Frustrating spins 2 on a pair of edge-sharing tetrahedra

All 6 sites have spin s = 2. H = Σ J Sᵢ·Sⱼ over 11 bonds:
J = 1 on 1–4, 1–6, 2–4, 2–6, 3–4, 5–6
J = x on 1–2, 1–3, 1–5, 2–3, 2–5
As x rises from 0, bound the first point x* at which the ground state's total spin changes.

Bounds are rounded outwards (lower ones down, upper ones up), and the intercepts and slopes of the states' lines are rounded up. Percentages come from the printed bounds.

Write H = A + xB. For x ≤ 0, Lieb–Mattis applies to the sublattices {1,2,3,5} and {4,6}, of spins 4×2 = 8 and 2×2 = 4, so S = 4. Let E be the lowest energy with S = 4, and F that of the other 12 sectors. Certified diagonalization (<0.1 s) gives, at x = 0:
S | multiplets | energy ≥ | slope ⟨B⟩ ≤
0 | 65 | −21.413 | 2.652
1 | 180 | −23.180 | 6.964
2 | 260 | −24.797 | 11.132
3 | 295 | −26.311 | 15.298
4 | 285 | −27.741 | 19.488
5 | 240 | −24.068 | 19.312
6 | 180 | −19.652 | 19.115
7 | 120 | −14.468 | 18.946
The 5 sectors left out have energy ≥ −8.489.

Split B into solvable pieces, with S(…) summing spins:
  0.5 S(1,2)·S(3,5) ≥ −0.5×4×(4 + 1) = −10
  0.25 S(1,2,3)² ≥ 0; likewise S(1,2,5)²
Pairs in several pieces get their full J: 2×0.5 = 1 on 1–2, 1–3 (and pairs equivalent by symmetry). Subtract the squares' s(s+1) terms, 1.5×6 = 9. So B ≥ −10 − 9 = −19. By Weyl, F ≥ −26.311 − 19x while E's state at x = 0 gives E ≤ −27.74 + 19.488x, so x* ≥ 1.429/38.488 ≥ 0.0371.

E and F are concave, so they lie above their chords and below their states' lines ⟨A⟩ + x⟨B⟩. The spin holds while one of E's lines is under F's chords, and has changed once one of F's lines is under E's chords. A coarse scan first finds the spin changed at x = 0.5, so start there.
x = 0.5: E ≥ −18.37 with line −25.402 + 14.066x, and F ≥ −20.55 (S = 0) with line −20.73 + 0.363x.
  −27.74 + 19.488x minus F's chord is −1.429 at 0 and 2.554 at 0.5, so x* ≥ 0.5×1.429/3.983 ≥ 0.17.
  −20.73 + 0.363x minus E's chord is 7.011 at 0 and −2.1785 at 0.5, so x* ≤ 0.5×7.011/9.1895 ≤ 0.39.
x = 0.3: E ≥ −21.957 with line −27.639 + 18.945x, and F ≥ −21.783 (S = 3) with line −26.22 + 14.793x.
  [0, 0.3] is safe: at worst, at 0.3, −21.955 < −21.783.
  −27.639 + 18.945x minus F's chord is −0.1725 at 0.3 and 2.3835 at 0.5, so x* ≥ 0.3 + 0.2×0.1725/2.556 ≥ 0.313.
  −26.22 + 14.793x minus E's chord is 0.1749 at 0.3 and −0.4535 at 0.5, so x* ≤ 0.3 + 0.2×0.1749/0.6284 ≤ 0.356.
x = 0.38: E ≥ −20.457 with line −27.487 + 18.505x, and F ≥ −20.793 (S = 2) with line −23.655 + 7.536x.
  −27.639 + 18.945x minus F's chord is −0.1725 at 0.3 and 0.3531 at 0.38, so x* ≥ 0.3 + 0.08×0.1725/0.5256 ≥ 0.326.
  −26.22 + 14.793x minus E's chord is 0.1749 at 0.3 and −0.14166 at 0.38, so x* ≤ 0.3 + 0.08×0.1749/0.31656 ≤ 0.345.
x = 0.34: E ≥ −21.2019 with line −27.582 + 18.7655x, and F ≥ −21.194 (S = 3) with line −26.1742 + 14.6479x.
  [0.3, 0.34] is safe: at worst, at 0.34, −21.201 < −21.194.
  −27.582 + 18.7655x minus F's chord is −0.00773 at 0.34 and 0.34189 at 0.38, so x* ≥ 0.34 + 0.04×0.00773/0.34962 ≥ 0.3408.
  −26.1742 + 14.6479x minus E's chord is 0.007986 at 0.34 and −0.150998 at 0.38, so x* ≤ 0.34 + 0.04×0.007986/0.158984 ≤ 0.3421.
x = 0.3426: E ≥ −21.1531 with line −27.5773 + 18.7516x, and F ≥ −21.1559 (S = 3) with line −26.1704 + 14.6369x.
  −27.5773 + 18.7516x minus F's chord is −0.007756 at 0.34 and 0.00289816 at 0.3426, so x* ≥ 0.34 + 0.0026×0.007756/0.01065416 ≥ 0.3418.
  −26.1742 + 14.6479x minus E's chord is 0.007986 at 0.34 and −0.00272946 at 0.3426, so x* ≤ 0.34 + 0.0026×0.007986/0.01071546 ≤ 0.3420.

So 0.3418 ≤ x* ≤ 0.3420. The width is 0.059% of the lower end, and Weyl's bound reached 11% of that end. To first order in x, S = 3 would cross at (−26.311 + 27.741)/(19.488 − 15.298) ≈ 0.341. Classical spins start to cant near 0.333. Further diagonalization finds a ground state with S = 3 at x = 0.343; S = 0 at x = 0.5; S = 2, 3 or 4 (tied to rounding) at x = 1; S = 4 at x = 1.5, 2, 3, 5 and 10.